Borromean windows of ABCD and its parts, in hollow wells

Particles move in the three-dimensional continuum at zero total momentum, with H = Σkᵢpᵢ² + gΣxᵢⱼ v(rᵢⱼ), p = −i∇ and v(r) = −r exp(−r). Here k = ħ²/2m is 1 for A, 1/5 for B, 1/2 for C and 1/4 for D, and x is 1 for AB, 0.87 for AC, 0.73 for AD, 0.58 for BC, 0.19 for BD and 0.31 for CD. For ABC, ABD, ACD, BCD and ABCD, numbered as written, bound the critical g above which H has negative spectrum. Which can be bound while none of their parts is?

Bounds are rounded outwards (lower ones down, upper ones up), which can only narrow a proved window. The table's ratios come from the printed bounds, and are also rounded outwards.

Counting nodes at zero energy shows that p² + gv first binds at g₀ ∈ [0.67668, 0.67669]. So a pair binds at g₀(kᵢ + kⱼ)/x, which is in [0.8120, 0.8121] for AB, [1.1666, 1.1668] for AC, [1.1586, 1.1588] for AD, [0.8166, 0.8167] for BC, [1.6026, 1.6027] for BD and [1.6371, 1.6372] for CD.
If the kinetic energy T is at least Σaᵢⱼpᵢⱼ², with each pᵢⱼ conjugate to rᵢⱼ, then H ≥ 0 for g ≤ g₀ min(a/x). The naive shares (kᵢ + kⱼ)/(number of bodies − 1) drop each pair's overall motion, and Hall and Post's (kᵢ + kⱼ)(mᵢ + mⱼ)/Σm do not. Better still, take a simplex with squared edges Dᵢⱼ, put (Dⱼₗ − Dᵢₗ)/2Dᵢⱼ of each spectator's pₗ into pᵢⱼ, match T whenever pᵢ = −pⱼ and the rest vanish, and tune D until a is nearly proportional to x. Shares and their equations are exact rationals, used unrounded, and decimals of a/x are rounded down. In the other direction, a trial state has negative energy above g = ⟨T⟩/⟨−Σxv⟩.

ABC. For AB, AC and BC, the naive a/x = (3/5, 25/29, 0.6034) gives 0.4060, and Hall and Post's (9/10, 0.6465, 1.056) gives 0.4374. Edges D₁₂ = 36, D₁₃ = 46 and D₂₃ = 28 give p₁₂ = (p₁ − p₂)/2 − (1/4)p₃, p₁₃ = (p₁ − p₃)/2 − (2/23)p₂ and p₂₃ = (p₂ − p₃)/2 + (5/28)p₁. Matching needs
a₁₂ + 0.3445 a₁₃ + 0.1033 a₂₃ ≈ 1.2
(9/16) a₁₂ + a₁₃ + 0.4605 a₂₃ ≈ 1.5
(1/16) a₁₂ + 0.1706 a₁₃ + a₂₃ ≈ 0.7
so T ≈ 0.8827 p₁₂² + 0.7668 p₁₃² + 0.5140 p₂₃². Now a/x ≥ (0.8827, 0.8813, 0.8862), and nothing binds up to 0.5963. A Gaussian with ⟨r²⟩ ≈ (32.1, 41.1, 26.6) has ⟨T⟩ ≤ 0.1474 and ⟨Σxv⟩ ≤ −0.1666, so its energy is negative from g = 0.8848.

ABD. For AB, AD and BD, the naive a/x = (3/5, 0.8561, 45/38) gives 0.4060, and Hall and Post's (18/25, 0.8561, 81/38) gives 0.4872. Edges D₁₂ = 45, D₁₃ = 58 and D₂₃ = 42 give p₁₂ = (p₁ − p₂)/2 − (8/45)p₃, p₁₃ = (p₁ − p₃)/2 − (3/116)p₂ and p₂₃ = (p₂ − p₃)/2 + (13/84)p₁. Matching needs
a₁₂ + 0.2765 a₁₃ + 0.1192 a₂₃ ≈ 1.2
0.4594 a₁₂ + a₁₃ + 0.4287 a₂₃ ≈ 1.25
0.1038 a₁₂ + 0.2248 a₁₃ + a₂₃ ≈ 0.45
so T ≈ 0.9785 p₁₂² + 0.7206 p₁₃² + 0.1864 p₂₃². Now a/x ≥ (0.9785, 0.9870, 0.9811), and nothing binds up to 0.6621. A Gaussian with ⟨r²⟩ ≈ (30.5, 38.2, 28.1) has ⟨T⟩ ≤ 0.1295 and ⟨Σxv⟩ ≤ −0.1320, so its energy is negative from g = 0.9811.

ACD. For AC, AD and CD, the naive a/x = (25/29, 0.8561, 1.209) gives 0.5793, and Hall and Post's (0.7389, 1.223, 2.073) gives only 0.4999. Edges D₁₂ = 33, D₁₃ = 29 and D₂₃ = 27 give p₁₂ = (p₁ − p₂)/2 − (1/33)p₃, p₁₃ = (p₁ − p₃)/2 − (3/29)p₂ and p₂₃ = (p₂ − p₃)/2 − (2/27)p₁. Matching needs
a₁₂ + 0.3641 a₁₃ + 0.3296 a₂₃ ≈ 1.5
0.2812 a₁₂ + a₁₃ + 0.1814 a₂₃ ≈ 1.25
0.2206 a₁₂ + 0.1573 a₁₃ + a₂₃ ≈ 0.75
so T ≈ 1.053 p₁₂² + 0.8852 p₁₃² + 0.3785 p₂₃². Now a/x ≥ (1.210, 1.212, 1.220), and nothing binds up to 0.8187. A Gaussian with ⟨r²⟩ ≈ (35.0, 31.4, 29.3) has ⟨T⟩ ≤ 0.1602 and ⟨Σxv⟩ ≤ −0.1323, so its energy is negative from g = 1.2109.

BCD. For BC, BD and CD, the naive a/x = (0.6034, 45/38, 1.209) gives 0.4083, and Hall and Post's (0.7680, 1.937, 1.319) gives 0.5196. Edges D₁₂ = 31, D₁₃ = 51 and D₂₃ = 60 give p₁₂ = (p₁ − p₂)/2 + (9/62)p₃, p₁₃ = (p₁ − p₃)/2 + (29/102)p₂ and p₂₃ = (p₂ − p₃)/2 + (1/6)p₁. Matching needs
a₁₂ + 0.0465 a₁₃ + (1/9) a₂₃ ≈ 0.7
0.1259 a₁₂ + a₁₃ + (4/9) a₂₃ ≈ 0.45
0.4162 a₁₂ + 0.6151 a₁₃ + a₂₃ ≈ 0.75
so T ≈ 0.6515 p₁₂² + 0.2135 p₁₃² + 0.3475 p₂₃². Now a/x ≥ (1.123, 1.123, 1.120), and nothing binds up to 0.7578. A Gaussian with ⟨r²⟩ ≈ (28.2, 38.4, 45.9) has ⟨T⟩ ≤ 0.08181 and ⟨Σxv⟩ ≤ −0.07249, so its energy is negative from g = 1.1286.

ABCD. For AB, AC, AD, BC, BD and CD, the naive a/x = (2/5, 0.5747, 0.5707, 0.4022, 15/19, 25/31) gives 0.2706, and Hall and Post's (3/5, 0.4310, 0.7134, 0.7040, 1.776, 1.209) gives 0.2916. Edges D₁₂ = 84, D₁₃ = 109, D₁₄ = 108, D₂₃ = 71, D₂₄ = 75 and D₃₄ = 98 give p₁₂ = (p₁ − p₂)/2 − (19/84)p₃ − (11/56)p₄, p₁₃ = (p₁ − p₃)/2 − (13/218)p₂ − (5/109)p₄, p₁₄ = (p₁ − p₄)/2 − (1/24)p₂ − (11/216)p₃, p₂₃ = (p₂ − p₃)/2 + (25/142)p₁ + (23/142)p₄, p₂₄ = (p₂ − p₄)/2 + (4/25)p₁ + (9/50)p₃ and p₃₄ = (p₃ − p₄)/2 − (1/196)p₁ + (1/49)p₂. Matching needs
a₁₂ + 0.3132 a₁₃ + 0.2934 a₁₄ + 0.1049 a₂₃ + 0.1156 a₂₄ + 0.00065 a₃₄ ≈ 1.2
0.5274 a₁₂ + a₁₃ + 0.3035 a₁₄ + 0.4571 a₂₃ + 0.00040 a₂₄ + 0.2551 a₃₄ ≈ 1.5
0.4850 a₁₂ + 0.2980 a₁₃ + a₁₄ + 0.00020 a₂₃ + 0.4356 a₂₄ + 0.2449 a₃₄ ≈ 1.25
0.0750 a₁₂ + 0.1939 a₁₃ + (8.6×10⁻⁵) a₁₄ + a₂₃ + 0.1024 a₂₄ + 0.2300 a₃₄ ≈ 0.7
0.0922 a₁₂ + 0.00019 a₁₃ + 0.2101 a₁₄ + 0.1143 a₂₃ + a₂₄ + 0.2708 a₃₄ ≈ 0.45
0.00089 a₁₂ + 0.2062 a₁₃ + 0.2017 a₁₄ + 0.4382 a₂₃ + 0.4624 a₂₄ + a₃₄ ≈ 0.75
so T ≈ 0.7643 p₁₂² + 0.6635 p₁₃² + 0.5595 p₁₄² + 0.4444 p₂₃² + 0.1470 p₂₄² + 0.2369 p₃₄². Now a/x ≥ (0.7642, 0.7626, 0.7664, 0.7662, 0.7734, 0.7643), and nothing binds up to 0.5160. A Gaussian with ⟨r²⟩ ≈ (30.4, 39.2, 38.2, 26.7, 27.2, 35.3) has ⟨T⟩ ≤ 0.1925 and ⟨Σxv⟩ ≤ −0.2513, so its energy is negative from g = 0.7661.

Sums of correlated Gaussians (their number and time in brackets) give upper bounds. A cluster also has negative spectrum once any part of it does, which gives the better upper bound 0.8167 for BCD (from BC). The last column is the critical g relative to the g at which one of the cluster's pairs first binds, so it is at most 1.
cluster | critical g ≥ | ≤, small basis | ≤, large basis | ratio
ABC | 0.5963 | 0.7196 (8, 0.2 s) | 0.7102 (32, 1.1 s) | [0.734, 0.875]
ABD | 0.6621 | 0.7938 (8, 0.1 s) | 0.7844 (32, 1.0 s) | [0.815, 0.967]
ACD | 0.8187 | 0.9909 (8, 0.1 s) | 0.9782 (32, 0.8 s) | [0.706, 0.845]
BCD | 0.7578 | 0.8218 (8, 0.1 s) | 0.8178 (32, 0.9 s) | [0.927, 1.000]
ABCD | 0.5160 | 0.6617 (10, 0.3 s) | 0.6523 (48, 4.6 s) | [0.635, 0.804]
ABC is bound with no bound part for 0.7102 < g ≤ 0.8120. ABD is bound with no bound part for 0.7844 < g ≤ 0.8120. ACD is bound with no bound part for 0.9782 < g ≤ 1.1586. For BCD no window below the pair's 0.8166 is proved. ABCD has negative spectrum before any pair does, but ABC is only excluded up to 0.5963, so which of them binds first is undecided.